Band bottom of a hexagonal array of quantum dots with space group P3̄m1

A particle in the infinite continuum has H = −∇²/(4π²) + V. The cell is spanned by two unit vectors 120° apart and a perpendicular one of length 1. With centres in fractional coordinates, V = −2.5 in balls of radius 0.24 centred at (1/3, 2/3, 0.2) and (2/3, 1/3, 0.8); and V = 0 elsewhere. Bound its least energy E₀.

Bounds are rounded outwards (lower ones down, upper ones up), and each term in a sum's upper bound is rounded up. Percentage widths come from the printed numbers.

The balls fill f = 2×(4π/3)×0.24³/(√3/2) ≈ 0.133728 of the cell. So ⟨V⟩ ≈ −0.33432, its variance is σ² ≈ 0.7240, and −2.5 ≤ E₀ ≤ −0.334. Wave vectors are listed in the reciprocal basis, so exp(2πi G·r) is periodic for integers G = (h, j, l), and |G|² = (4/3)[h² + hj + j² + 0.75l²]. The ground state is periodic, and every wave but the constant has kinetic energy t = |G|² ≥ 1. Temple's bound fails, since 1 − 2.5 doesn't exceed ⟨V⟩. Capping all those t at 1 lowers H to 1 + V minus the projector on the constant. So E is a lower bound if 1 + V − E is positive, with harmonic mean at least 1. At E = −1.698 that mean is 1/(0.133728/0.198 + 0.866272/2.698) ≈ 1.0035.

The Fourier coefficients are V(G) = V f F S, where F = 3(sin x − x cos x)/x³ at x = 2π|G| × radius, and S is the mean of exp(−2πi G·r) over the centres. Let w sum |V(G)|² over a set of equivalent G, so that by Parseval the w total σ². Off the constant, H ≥ t − 2.5, so by the Schur complement any E below −1.5 with Σ w/(t − 2.5 − E) ≤ ⟨V⟩ − E is a lower bound. Try E = −1.521, with F and w calculated from unrounded values:

G | count | t | x | F | S | w | w/(t − 0.979) ≤
(0, 0, 1) | 2 | 1 | 1.51 | 0.790 | 0.309 | 0.0133327 | 0.6349
(1, 0, 0) | 6 | 4/3 | 1.74 | 0.728 | −0.5 | 0.08882 | 0.2507
(1, 0, 1) | 6 | 7/3 | 2.30 | 0.561 | −0.978 | 0.2017 | 0.1490
(0, 1, 1) | 6 | 7/3 | 2.30 | 0.561 | 0.669 | 0.09438 | 0.0697
(1, 1, 0) | 6 | 4 | 3.02 | 0.341 | 1 | 0.07795 | 0.0259
(0, 0, 2) | 2 | 4 | 3.02 | 0.341 | −0.809 | 0.0170 | 0.0057
(1, 1, 1) | 12 | 5 | 3.37 | 0.239 | 0.309 | 0.00732 | 0.0019
(2, 0, 0) | 6 | 16/3 | 3.48 | 0.209 | −0.5 | 0.00735 | 0.0017
(1, 0, 2) | 6 | 16/3 | 3.48 | 0.209 | −0.105 | 0.000321 | 0.0001
(0, 1, 2) | 6 | 16/3 | 3.48 | 0.209 | 0.914 | 0.0245 | 0.0057

The remaining 0.1913, or 26% of σ², has t ≥ 19/3 and adds at most 0.0358. The total, 1.1811, is under ⟨V⟩ − E ≥ 1.1866, so E₀ ≥ −1.521, which beats −1.698.

In real space, cut out a ball of radius 0.351 around each dot, with a free (Neumann) wall, which can only lower the energy. These don't overlap, and H ≥ 0 between them. At E = −1.089 the radial solution sin(qr)/r has q ≈ 7.464, no node, and u′/u ≈ −5.84 at r = 0.24. The outer solution, with decay rate 6.557 and no slope at the wall, has the lower value −5.85 there. Joined, they make a positive u with Hu ≥ Eu, so E₀ ≥ −1.089, which is better than −1.521.

Now keep all waves below t = Λ, and write [g] for a function's matrix in them. Schur's bound subtracts ([V²] − [V]²)/(Λ − 2.5 − E) from [V]. Capping the kinetic energy at Λ replaces [V] by [1/(Λ + V − E)]⁻¹ − Λ + E, since a positive g is at least [1/g]⁻¹. Either way, E is a lower bound if t plus that matrix has no eigenvalue below E.

waves | Λ | Ritz (upper) | Schur | capped | width/(⟨V⟩ − E₀) | time
1 | 1 | −0.33 | −1.95 | −1.70 | 310% | 5 ms
21 | 4 | −0.63 | −1.03 | −0.89 | 59% | 4 ms
59 | 19/3 | −0.746 | −0.853 | −0.824 | 18% | 10 ms
145 | 12 | −0.767 | −0.799 | −0.796 | 6.6% | 30 ms
405 | 25 | −0.7744 | −0.7833 | −0.7828 | 1.9% | 0.2 s
1057 | 44 | −0.7759 | −0.7796 | −0.7794 | 0.79% | 2.4 s

So −0.7794 ≤ E₀ ≤ −0.7759. The table's percentages take ⟨V⟩ − E₀ as 0.44158. From 145 waves on, the width falls about as Λ^−1.6. The Ritz state has kinetic energy 0.60, and 55% of its weight in the balls, which fill 13%.

Second-order perturbation theory has Σw/t ≈ 0.0133 + 0.0666 + 0.0864 + 0.0404 + 0.0195 + 0.0043 + 0.0015 + 0.0014 + 0.0001 + 0.0046, plus at most 0.0303. Its energy, in [−0.603, −0.572], is provably too high.

At other strengths:

V scaled by | ⟨V⟩ | capped, one wave | E₀ from 405 waves
−1 | 0.334 | 0.098 | [0.1871, 0.1893]
0.25 | −0.084 | −0.158 | [−0.1020, −0.1016]
1 | −0.334 | −1.698 | [−0.7828, −0.7744]
4 | −1.337 | −9.147 | [−7.146, −7.069]